A hexagon in the magnetic field B = 0.6

The vertices are (7, 0), (9, 1), (7, 6), (3, 5), (0, 3) and (0, 1). Bound the lowest eigenvalue λ₁ of the continuum (−i∇ − A)², with curl A = B and hard walls.

Bounds, including that on |A|, are rounded outwards (lower ones down, upper ones up). Percentages come from the printed bounds.

The flux is 0.6×36.5/2π = 3.49 quanta. Take A = B(−0.6y + 1.7, 0.4x − 1.8).

corner | A/B | squared
(7, 0) | (1.7, 1) | 3.89
(9, 1) | (1.1, 1.8) | 4.45
(7, 6) | (−1.9, 1) | 4.61
(3, 5) | (−1.3, −0.6) | 2.05
(0, 3) | (−0.1, −1.8) | 3.25
(0, 1) | (1.1, −1.8) | 4.45

So |A| ≤ 2.15B, and by the triangle inequality no √λₙ moves faster than 2.15 per unit of B. If the bound so carried for level n exceeds Ritz value n − 1, Lehmann–Goerisch restores tight lower bounds below n. Each step thus spends at least one level. At B = 0, where Lehmann–Goerisch starts the chain from Liu's bound on a higher level, 0.59661 ≤ λ₁ ≤ 0.59663. Each row carries one bound to the next field, checks it against the Ritz value below it, and encloses λ₁ there.

at the old B | new B | carried bound | Ritz | λ₁
λ₂₃ ≥ 9.785 | 0.005 | (√9.785 − 0.01075)² ≥ 9.717 | λ₂₂ ≤ 9.260 | 0.5966 to 0.5967
λ₂₂ ≥ 9.173 | 0.025 | (√9.173 − 0.043)² ≥ 8.914 | λ₂₁ ≤ 8.742 | 0.5969 to 0.5970
λ₁₉ ≥ 8.325 | 0.05 | (√8.325 − 0.05375)² ≥ 8.017 | λ₁₈ ≤ 7.796 | 0.5979 to 0.5980
λ₁₈ ≥ 7.727 | 0.06 | (√7.727 − 0.0215)² ≥ 7.607 | λ₁₇ ≤ 7.431 | 0.5985 to 0.5986
λ₁₇ ≥ 7.370 | 0.065 | (√7.370 − 0.01075)² ≥ 7.311 | λ₁₆ ≤ 7.191 | 0.5988 to 0.5989
λ₁₆ ≥ 7.147 | 0.105 | (√7.147 − 0.086)² ≥ 6.694 | λ₁₅ ≤ 6.596 | 0.6024 to 0.6025
λ₁₅ ≥ 6.532 | 0.15 | (√6.532 − 0.09675)² ≥ 6.046 | λ₁₄ ≤ 5.954 | 0.6084 to 0.6085
λ₁₃ ≥ 5.886 | 0.165 | (√5.886 − 0.03225)² ≥ 5.730 | λ₁₂ ≤ 5.657 | 0.6109 to 0.6110
λ₁₂ ≥ 5.629 | 0.22 | (√5.629 − 0.11825)² ≥ 5.081 | λ₁₁ ≤ 5.025 | 0.6220 to 0.6221
λ₁₁ ≥ 5.003 | 0.27 | (√5.003 − 0.1075)² ≥ 4.533 | λ₁₀ ≤ 4.482 | 0.6347 to 0.6348
λ₉ ≥ 4.366 | 0.335 | (√4.366 − 0.13975)² ≥ 3.801 | λ₈ ≤ 3.783 | 0.6550 to 0.6551
λ₈ ≥ 3.766 | 0.385 | (√3.766 − 0.1075)² ≥ 3.360 | λ₇ ≤ 3.334 | 0.6733 to 0.6735
λ₇ ≥ 3.320 | 0.41 | (√3.320 − 0.05375)² ≥ 3.127 | λ₆ ≤ 3.082 | 0.6834 to 0.6835
λ₆ ≥ 3.076 | 0.5 | (√3.076 − 0.1935)² ≥ 2.434 | λ₅ ≤ 2.402 | 0.7243 to 0.7245
λ₅ ≥ 2.397 | 0.525 | (√2.397 − 0.05375)² ≥ 2.233 | λ₄ ≤ 2.213 | 0.7370 to 0.7371
λ₄ ≥ 2.205 | 0.6 | (√2.205 − 0.16125)² ≥ 1.752 | λ₃ ≤ 1.597 | 0.778006 to 0.778018

After 16 steps with 576 quintic functions (4.1 s), 0.778006 ≤ λ₁ ≤ 0.778018, a width of 0.0066% of the magnetic shift, which is about 0.778018 − 0.59661 = 0.181408. Also 1.119 ≤ λ₂ ≤ 1.120 and 1.595 ≤ λ₃ ≤ 1.597. The Landau bound λ₁ ≥ B reaches 77% of λ₁, and the diamagnetic bound, which is the field-free 0.59661, reaches 77%. Uncertified, the field-free state has the position covariance C ≈ [1.67, 0.007; 0.007, 0.830], so its shift B² det C/tr C ≈ 0.200 in the best linear gauge is 1.10 times the true one.